Free energy of a spin-1/2 Heisenberg cluster of seven sites

Quantum spins a, b, c, d, e, f, g of size 1/2 have H = ΣJ S·S′ = a·c + a·f + a·g + b·c + b·e + b·f + b·g + c·d + d·e + f·g. With ħ and Boltzmann's constant 1, bound F = −T ln Z at T = 1.

Bounds are rounded outwards (lower ones down, upper ones up), and the gaps between them come from the printed numbers.

There are 2⁷ = 128 states. With X = S(S + 1) = 3/4, the means mₙ of Hⁿ over them are m₁ = 0, m₂ = ΣJ²XX′/3 = (10×(3/4)²)/3 = 15/8 and, with two triangles, afg and bfg, m₃ = (2/3)ΣΠ(JX) − ΣJ³XX′/6 = (2/3)(2×27/64) − (45/8)/6 = −3/8. Exact integer traces give the next ones as 9, −195/32, 7815/128, −5103/64.

Adding angular momenta, c·(a + d) ≥ −1, (a·f + a·g + f·g) ≥ −3/4, b·(c + f + g) ≥ −5/4 and e·(b + d) ≥ −1, so H ≥ −4. Parallel spins give the ceiling 5/2.

Z/128 is the mean over the spectrum of φ(x) = exp(−x), whose derivatives alternate in sign. A Gauss, Radau or Lobatto rule replaces the spectrum by a few weighted nodes with the same first K moments. It fixes none, one or both of those two ends as nodes, and the others are the roots of an orthogonal polynomial. By Hermite's remainder it overestimates Z if it has a node at −4, and otherwise underestimates it.
K = 2: Radau gives (15/143) φ(−4) + (128/143) φ(15/32) ≈ 5.727 + 0.560, so F ≥ −6.691.
   Radau gives (10/13) φ(−3/4) + (3/13) φ(5/2) ≈ 1.6285 + 0.0189, so F ≤ −5.351.
K = 3: Lobatto gives (45/962) φ(−4) + 0.7843 φ(−3/10) + (123/728) φ(5/2) ≈ 2.554 + 1.059 + 0.014, so F ≥ −6.141.
   Gauss, from the roots of 40x² + 8x − 75, gives 0.4636 φ((−2 − √754)/20) + 0.5364 φ((−2 + √754)/20) ≈ 2.022 + 0.150, so F ≤ −5.627.
K = 4: Radau, from the roots of 533x² − 355x − 783, gives 0.02361 φ(−4) + 0.5800 φ(−0.9239) + 0.3964 φ(1.590) ≈ 1.289 + 1.461 + 0.081, so F ≥ −5.893.
   Radau, from the roots of 780x² + 1310x − 597, gives 0.25426 φ(−2.0524) + 0.63115 φ(0.3729) + 0.11459 φ(5/2) ≈ 1.980 + 0.435 + 0.009, so F ≤ −5.737.
K = 5: Lobatto, from the roots of 13286x² + 11180x − 13509, gives 0.012485 φ(−4) + 0.36209 φ(−1.5134) + 0.5282 φ(0.6719) + 0.09720 φ(5/2) ≈ 0.682 + 1.645 + 0.270 + 0.008, so F ≥ −5.810.
   Gauss, from the roots of 2308x³ + 1532x² − 10772x − 2007, gives 0.15364 φ(−2.4343) + 0.59883 φ(−0.1829) + 0.24753 φ(1.953) ≈ 1.753 + 0.719 + 0.035, so F ≤ −5.771.
K = 6: Radau, from the roots of x³ − 0.39761x² − 3.9603x + 0.68964, gives 0.008004 φ(−4) + 0.24633 φ(−1.8904) + 0.5557 φ(0.1724) + 0.1900 φ(2.116) ≈ 0.437 + 1.631 + 0.468 + 0.023, so F ≥ −5.792.
   Radau, from the roots of x³ + 2.5732x² − 1.4604x − 2.3310, gives 0.08423 φ(−2.797) + 0.4513 φ(−0.8076) + 0.3821 φ(1.032) + 0.08236 φ(5/2) ≈ 1.381 + 1.012 + 0.136 + 0.007, so F ≤ −5.782.

Twenty traces took <0.01 s. Gaps are relative to −T ln 128 − F, which is 0.933 at the last row's midpoint.
K | F ≥ | F ≤ | gap
6 | −5.7916 | −5.7828 | 0.94%
7 | −5.7864 | −5.7848 | 0.17%
8 | −5.78562 | −5.78533 | 0.031%
9 | −5.785439 | −5.785401 | 0.0041%
10 | −5.7854175 | −5.7854123 | 0.00056%
11 | −5.78541364 | −5.78541316 | 5.1×10⁻⁵%
For the lower bound at K = 6, the bond-by-bond floor −15/2 gives −5.8274, and the floor −3.38 from a certified diagonalization gives −5.7879.

The susceptibility has χT = tr M²e^(−H/T)/Z, with M = ΣSᶻ. The same rules bound that trace, on the spectrum weighted by M², and it is divided by the opposite bound on Z. The mean of M² over all states is ΣX/3 = 7/4, that of M²H is (2/9)ΣJXX′ = 5/4, and higher powers of H give 125/32, 23/4, 597/32, 505/16. With K = 12:
T | F ≥ | F ≤ | χT ≥ | χT ≤
4 | −19.646 | −19.645 | 1.458 | 1.459
2 | −10.181 | −10.180 | 1.210 | 1.211
1 | −5.786 | −5.785 | 0.840 | 0.841
1/2 | −4.082 | −4.081 | 0.458 | 0.459
1/4 | −3.605 | −3.596 | 0.26 | 0.30